Nucleation of superconductivity at a surface in a reversing magnetic field

The linearized Ginzburg–Landau operator H = −∂²/∂x² + (−i∂/∂y − A(x))² + V(x) acts in the continuum half-plane, with ∂ψ/∂x = ½ψ at x = 0. The field B = A′ is −1 for 0 < x < 1 and 1 for x > 1, and A(0) = 0. V is −0.5 for 0 < x < 1, and otherwise 0. Enclose E, the bottom of the spectrum.

Bounds are rounded outwards (lower ones down, upper ones up), and the least values of G and the parabolas' minima are rounded down. Gaps come from the printed numbers.

Here A = −x and x − 2 in turn. For ψ = e^(iky)f(x), the potential for f is (A − k)² + V, with lowest level E(k).

From above, take f = 49 − 4x² on 0 < x < 3.5, and 0 elsewhere.
x | ∫f² | ∫f′² | ∫Af² | ∫A²f²
0 to 1 | 34103/15 | 64/3 | −6631/6 | 76043/105
1 to 3.5 | 6625/3 | 2680/3 | −14875/24 | 32125/42
The best k is ⟨A⟩ ≈ −0.3849, with energy 0.2041 + 0.3322 − 0.1481 + 0.0142 (the last from V and the boundary), so E ≤ 0.403.

At k = −0.5, for any continuous F, expanding ∫(f′ + Ff)² ≥ 0 bounds E(k) by the least of G = F′ − F² + (A + 0.5)² + V.
x | F | G | least
0 to 0.25 | −0.5 + 0.8x | 0.3 − 0.2x + 0.36x² | 0.272
0.25 to 0.5 | −0.5 + 0.8x | 0.3 − 0.2x + 0.36x² | 0.272
0.5 to 0.75 | −0.5 + 0.8x | 0.3 − 0.2x + 0.36x² | 0.290
0.75 to 1 | −0.44 + 0.72x | 0.2764 − 0.3664x + 0.4816x² | 0.272
1 to 1.25 | −0.08 + 0.36x | 2.6036 − 2.9424x + 0.8704x² | 0.285
1.25 to 1.5 | −0.28 + 0.52x | 2.6916 − 2.7088x + 0.7296x² | 0.270
1.5 to 1.75 | −0.46 + 0.64x | 2.6784 − 2.4112x + 0.5904x² | 0.266
1.75 to 2 | −0.6 + 0.72x | 2.61 − 2.136x + 0.4816x² | 0.264
2 to 2.25 | −0.68 + 0.76x | 2.5476 − 1.9664x + 0.4224x² | 0.261
2.25 to 2.5 | −0.77 + 0.8x | 2.4571 − 1.768x + 0.36x² | 0.286
above 2.5 | −1.02 + 0.9x | 2.1096 − 1.164x + 0.19x² | 0.326
The boundary term has the right sign, as F(0) = −0.5 ≥ −0.5, so E(−0.5) ≥ 0.261, against an uncertified estimate of 0.321.

Outside −3.5 ≤ k ≤ 2.5, |A − k| ≥ 2.5 for 0 ≤ x ≤ 1. Any zero of A − k then has 2.5 magnetic lengths of uniform field on each side. Cut out with Neumann ends, that oscillator starts above 0.98|B|, and the potential is higher everywhere else, so E(k) ≥ 0.98. In between, E(k) − k² is a minimum of functions linear in k, so it's concave and lies above its chords. Fine step potentials bound E(k) at each node:
k | E(k) ≥ | parabola below E back to the last node (rounded) | its minimum
−3.5 | 8.945 | – | –
−0.7 | 0.370 | k² + 1.1375k + 0.6763 | 0.370 at −0.7
−0.47 | 0.320 | k² + 0.9526k + 0.5468 | 0.319 at −0.48
−0.4 | 0.322 | k² + 0.8986k + 0.5214 | 0.319 at −0.449
0 | 0.482 | k² + 0.8000k + 0.4820 | 0.322 at −0.4
1.1 | 0.991 | k² − 0.6373k + 0.4820 | 0.380 at 0.32
2.5 | 0.999 | k² − 3.5943k + 3.7347 | 0.504 at 1.80
The weakest stretch, −0.47 to −0.4, gives E ≥ 0.319.

Finite elements at k = −0.458 give E ≤ 0.319996. Adding nodes where the bound is weakest, with each E(k) bounded to five places:
nodes | weakest k | lower | gap/max abs(B) | seconds
2 | 0.16 | −4.5 | 4.8 | 0.6
4 | −0.54 | 0.18 | 0.14 | 0.9
7 | −0.45 | 0.31982 | 1.8e-4 | 1
8 | −0.46 | 0.319937 | 5.9e-5 | 2
With 8 nodes, the parabolas stay above the unrounded upper bound outside [−0.47, −0.45], so any minimizing k lies there.

At k = −0.458, ⟨x⟩ ≈ 1.00, ⟨(A − k)²⟩ ≈ 0.147 and E″ ≈ 1.7, and the regions hold 0.5521 and 0.4479 of the state (uncertified). The band dips at least 0.680 below the bulk Landau level 1.